Bounds on the magnetization of the ionic Hubbard model on a chain with pentagons and five sites per cell at n = 1

Spin-½ electrons move on an infinite one-dimensional lattice with sites A, B, C, D and E in each cell. Each cell's bonds, with the far end's cell offset in brackets, are of four types:
  α: A–C, A–C(1)
  β: B–D, D–E(1)
  γ: C–D
  δ: C–E, C–B(1)
Coordination numbers are 2 for A, B and E, 5 for C, and 3 for D.

  H = −Σ_bonds t T_ij + Σ_sites [U d_i + ε n_i],

with T_ij = Σ_σ (c†_iσ c_jσ + h.c.), n_i = n_i↑ + n_i↓ and d_i = n_i↑ n_i↓. Here t = 1 and U = 8; ε = −3 on A; ε = 3 on B, C, D and E. There is n = 1 electron per site. Let m be twice the total Sᶻ per site, and e(m) the lowest energy per site at that m. How large can m be in a ground state, with and without a field term −b m?

Bounds are rounded outwards (lower ones down, upper ones up), and the lines' intercepts down; a tiny safety margin can shift even round values. Percentages come from the printed numbers, and the percentage of saturation is rounded up.

Lower bounds come from Anderson's argument. In a symmetry-averaged state equivalent terms have equal means, so one cell of H − μ Σ n_i − 2bSᶻ has the same mean as any cluster operator h with the same total coefficient for each type of term. That mean is at least the lowest level of h over all particle numbers, or the sum of these if several clusters share h. The equivalent sites are B ~ E. The coefficients are optimized on the sites C0 D0 C1 E1 (I) and A0 C0 B1 D1 (II), and then on A0 C0 D0 B1 C1 D1 E1, in 2 s a point. Sites are named by position, so B1 is site B of cell 1. Upper bounds are from matrix-product states of bond dimension up to 56. The gap between the two is given relative to the energy 0.493 that the lowest trial state gains over uncorrelated sites, filled at random so as to minimize just the on-site terms. These have energy 1.800.

At m = 1/5, with sites numbered from 1 as listed, the coefficients on four sites, at μ = 5.79 and b = 0.27, round to
  h on I = −1.23 T_24 − T_12 − 0.38 T_34 + 6.05 d_4 + 1.23 d_1 + 0.41 d_3 + 7.62 d_2 − 1.87 n_4 + 0.06 n_1 − 0.01 n_3 − 2.53 n_2 − 0.36 Sᶻ_4 + 0.23 Sᶻ_1 + 0.02 Sᶻ_3 − 0.14 Sᶻ_2.
  h on II = −2 T_12 − 0.77 T_34 − 1.62 T_23 + 8 d_1 + 9.95 d_3 + 6.36 d_2 + 0.38 d_4 − 8.79 n_1 − 3.71 n_3 − 2.84 n_2 − 0.26 n_4 − 0.54 Sᶻ_1 − 0.72 Sᶻ_3 − 0.79 Sᶻ_2 − 0.4 Sᶻ_4.
With 0, 1, 2, … electrons the lowest levels are about 0.00, −3.76, −5.68, −5.791, −5.787, −5.26, −3.78, 0.41, 6.61 on I; 0.00, −9.72, −15.11, −18.66, −19.014, −19.013, −18.25, −14.04, −6.51 on II. The proved minima give e ≥ [−5.7908 − 19.0141 + 5.79 × 5 + 0.27]/5 ≥ 0.883.

At m = 13/15, the coefficients on four sites, at μ = 5.8 and b = 1.6, round to
  h on I = −1.52 T_24 − T_12 − 0.86 T_34 + 8.82 d_4 + 0.72 d_1 + 0.49 d_3 + 7.76 d_2 − 2.82 n_4 − 0.13 n_1 − 0.11 n_3 − 2.52 n_2 − 3.42 Sᶻ_4 − 0.48 Sᶻ_1 − 0.32 Sᶻ_3 − 2.97 Sᶻ_2.
  h on II = −2 T_12 − 0.48 T_34 − 1.14 T_23 + 8 d_1 + 7.18 d_3 + 6.79 d_2 + 0.24 d_4 − 8.8 n_1 − 2.78 n_3 − 2.56 n_2 − 0.28 n_4 − 3.2 Sᶻ_1 − 2.98 Sᶻ_3 − 2.4 Sᶻ_2 − 0.23 Sᶻ_4.
The levels are about 0.00, −5.96, −9.01, −9.174, −9.175, −8.75, −8.09, −2.29, 6.63 on I; 0.00, −10.97, −15.95, −18.50, −18.825, −18.827, −18.76, −13.76, −6.63 on II. The proved minima give e ≥ [−9.1751 − 18.8273 + 5.8 × 5 + 1.6 × 13/3]/5 ≥ 1.586. A separate certificate, not shown, has less rounded coefficients, and its own minima over all particle numbers give 1.587.

The table's other lower bounds, including all those on 7 sites, come from separate certificates that are not shown. Unless stated otherwise, what follows uses the better lower bound in each row. Full polarization is m = 1. Each certificate holds at every m, as a line of slope b below e(m).
m | lower bound, 4 sites | lower bound, 7 sites | upper bound | gap | the better bound's line
0 | 0.851 | 1.115 | 1.314 | 40% | 1.115
1/5 | 0.883 | 1.141 | 1.307 | 34% | 1.06 + 0.404m
2/5 | 0.973 | 1.228 | 1.356 | 26% | 1.05 + 0.445m
3/5 | 1.167 | 1.347 | 1.416 | 14% | 0.852 + 0.825m
4/5 | 1.480 | 1.549 | 1.593 | 8.9% | 0.548 + 1.251m
13/15 | 1.587 | 1.633 | 1.660 | 5.5% | 0.548 + 1.251m
The fully polarized state is a single product state, with e(1) = 1.8 exactly.

Without a field, no line may lie above a trial energy at the ground state's m. Here the state with m = 1/5 reaches 1.307, so m ≤ (1.307 − 0.852)/0.825 ≤ 0.56. That is 56% of saturation at most. By convexity and spin reversal e(0) is the minimum, so full polarization costs at least 1.800 − 1.307 = 0.493 and at most 1.800 − 1.115 = 0.685 per site. To beat the state with m = 13/15, saturation needs b ≥ (1.800 − 1.660)/(2/15) ≥ 1.050.

In a field, m minimizes e − bm. A line a + sm and a trial value Φ of e − bm then require a + (s − b)m ≤ Φ.
  At b = 0.3 the state with m = 2/5 reaches 1.236, so m ≤ (1.236 − 0.548)/(1.251 − 0.3) ≤ 0.73.
  At b = 0.5 the state with m = 3/5 reaches 1.116, so m ≤ (1.116 − 0.548)/(1.251 − 0.5) ≤ 0.76.
  At b = 0.8 the state with m = 3/5 reaches 0.936, so m ≥ (0.936 − 1.050)/(0.445 − 0.8) ≥ 0.32 and m ≤ (0.936 − 0.548)/(1.251 − 0.8) ≤ 0.87.
  At b = 1 the state with m = 4/5 reaches 0.793, so m ≥ (0.793 − 1.050)/(0.445 − 1) ≥ 0.46 and m ≤ (0.793 − 0.548)/(1.251 − 1) ≤ 0.98.

Convexity also brackets the field that holds a given m between chords (lower limits under 0.01 are left out):
  m = 1/5: b ≤ (1.416 − 1.141)/0.4 ≤ 0.69
  m = 2/5: b ≤ (1.593 − 1.228)/0.4 ≤ 0.92
  m = 3/5: b ≥ (1.347 − 1.307)/0.4 ≥ 0.10 and b ≤ (1.800 − 1.347)/0.4 ≤ 1.14
  m = 4/5: b ≥ (1.549 − 1.416)/0.2 ≥ 0.66 and b ≤ (1.800 − 1.549)/0.2 ≤ 1.26
  m = 13/15: b ≥ (1.633 − 1.416)/(4/15) ≥ 0.81 and b ≤ (1.800 − 1.633)/(2/15) ≤ 1.26